A one-dimensional cluster A₂BC with contact forces

The real line holds two bosons A of mass 2, one particle B of mass 1 and a fixed centre C. H = Σpᵢ²/2mᵢ + Σgᵢⱼδ(xᵢ − xⱼ) over six pairs (ħ = 1), where g(AA) = −3, g(AB) = −3, g(AC) = −1 and g(BC) = −2. Is A₂BC stable, and where is the bottom E of its spectrum?

Decimal bounds, including those on the margin of stability, are rounded outwards (lower ones down, upper ones up). Percentages come from the printed bounds.

A pair of reduced mass μ has the cusp exp(−κ|x|), with κ = −μg: κ(AA) = 3 × 1 = 3, κ(AB) = 3 × 2/3 = 2, κ(AC) = 1 × 2 = 2 and κ(BC) = 2 × 1 = 2. So A₂ is bound at −½ × 3 × 3 = −9/2, AB is bound at −½ × 2 × 3 = −3, AC is bound at −½ × 2 × 1 = −1 and BC is bound at −½ × 2 × 2 = −2.

Share each particle's kinetic energy equally among its attractive pairs (three for A, three for B), which then have reduced masses μ(AA) = 3, μ(AB) = 2, μ(AC) = 6 and μ(BC) = 3. That gives E ≥ −Σμg²/2 = −87/2 = −43.5000.

Barta: E is at least the least Hψ/ψ of any positive ψ. The product ψ of the six cusps cancels every δ, and decays in each gap at the rate a = Σκ of the pairs spanning it. With vᵢ = −∂ᵢ ln ψ/mᵢ, the six orderings up to reflection have
ordering | a | v | Hψ/ψ = −Σ½mv² | probability
AABC | 7, 8, 6 | −7/2, −1/2, 2, 0 | −49/4 − 1/4 − 2 = −29/2 | 189/1054
AACB | 7, 8, 6 | −7/2, −1/2, 0, 6 | −49/4 − 1/4 − 18 = −61/2 | 189/1054
ABAC | 7, 9, 6 | −7/2, −2, 3/2, 0 | −49/4 − 2 − 9/4 = −33/2 | 84/527
ABCA | 7, 9, 7 | −7/2, −2, 0, 7/2 | −49/4 − 2 − 49/4 = −53/2 | 72/527
ACAB | 7, 9, 6 | −7/2, 0, 3/2, 6 | −49/4 − 9/4 − 18 = −65/2 | 84/527
BAAC | 6, 9, 6 | −6, −3/2, 3/2, 0 | −18 − 9/4 − 9/4 = −45/2 | 98/527
The least value, in ACAB, proves E ≥ −65/2 = −32.5000. The probabilities go as 1/Πa, and averaging gives E ≤ −24963/1054 ≤ −23.6840.

The v need not be a gradient. Squaring ∂ᵢ + mᵢvᵢ proves E ≥ −max Σ½mv² whenever the separation speeds of two neighbours, before and after their exchange, add up to at least −2g: 6 for AA, 6 for AB, 2 for AC and 4 for BC. The centre C keeps v = 0. The optimum rounds to this, with v reversed and negated in mirror images.
ordering | v | Σ½mv²
AABC | −4.69, −1.69, 0.79, 0 | 25.16425
AACB | −3.63, −0.63, 0, 4.79 | 25.04585
ABAC | −4.56, −2.62, 0.9, 0 | 25.0358
ABCA | −3.83, −2, 0, 2.9 | 25.0789
ACAB | −2.8, 0, 1.37, 5.54 | 25.0627
BAAC | −6.26, −2.2, 0.8, 0 | 25.0738
In ACAB, for instance, AC has 2.8 − 0.8 = 2 with CAAB, CA has 1.37 + 0.63 = 2 with AACB and AB has 4.17 + 1.83 = 6 with ACBA. Hence E ≥ −25.16425.

For an upper bound, let the rate in a gap depend freely on the two groups that it separates: a = 7.2 for A–ABC, 5.6 for B–A₂C, 8.1 for C–A₂B, 9.1 for A₂–BC and 9.4 for AB–AC.
ordering | probability | v | Σ½mv² | contacts Σga
AABC | 0.1399 | −3.6, −0.95, 1, 0 | 14.36 | −21.6 − 27.3 − 16.2 = −65.1
AACB | 0.2023 | −3.6, −0.95, 0, 5.6 | 29.54 | −21.6 − 9.1 − 11.2 = −41.9
ABAC | 0.1354 | −3.6, −2.2, 0.65, 0 | 15.80 | −21.6 − 28.2 − 8.1 = −57.9
ABCA | 0.1524 | −3.6, −2.2, 0, 3.6 | 28.34 | −21.6 − 18.8 − 7.2 = −47.6
ACAB | 0.1959 | −3.6, 0, 1.9, 5.6 | 32.25 | −7.2 − 9.4 − 16.8 = −33.4
BAAC | 0.1741 | −5.6, −1.9, 0.65, 0 | 19.71 | −16.8 − 28.2 − 8.1 = −53.1
The unrounded entries give E ≤ −24.2718, and sums of 3, 8 and 24 such functions, with identical particles told apart and then symmetrized, give −24.3994, −24.5533 and −24.6683 (0.78 s).

Against E ≤ −24.6683, relative gaps are 76% for shared kinetic energy, 32% for Barta and 1.6% for the unrounded v, whose bound is −25.0701 (10 ms). Uncertified, the optimum's multipliers (and the trial state) give probability 0.242 (0.218) to ACAB, 0.236 (0.217) to AACB and 0.176 (0.168) to ABCA, the trial state's three likeliest orderings, while ⟨δ⟩ is 4.19 (4.18) for AA, 3.48 (3.41) for AB, 4.38 (4.39) for AC and 3.95 (3.78) for BC.

The same bound on the fragments gives thresholds of at least −13.9456 for C + A₂B, at least −8.5817 for B + A₂C, at least −8.4603 for A + ABC, −13/2 for A₂ + BC and −4 for AB + AC. So A₂BC is stable, by at least 10.7227, or about 43% of |E|.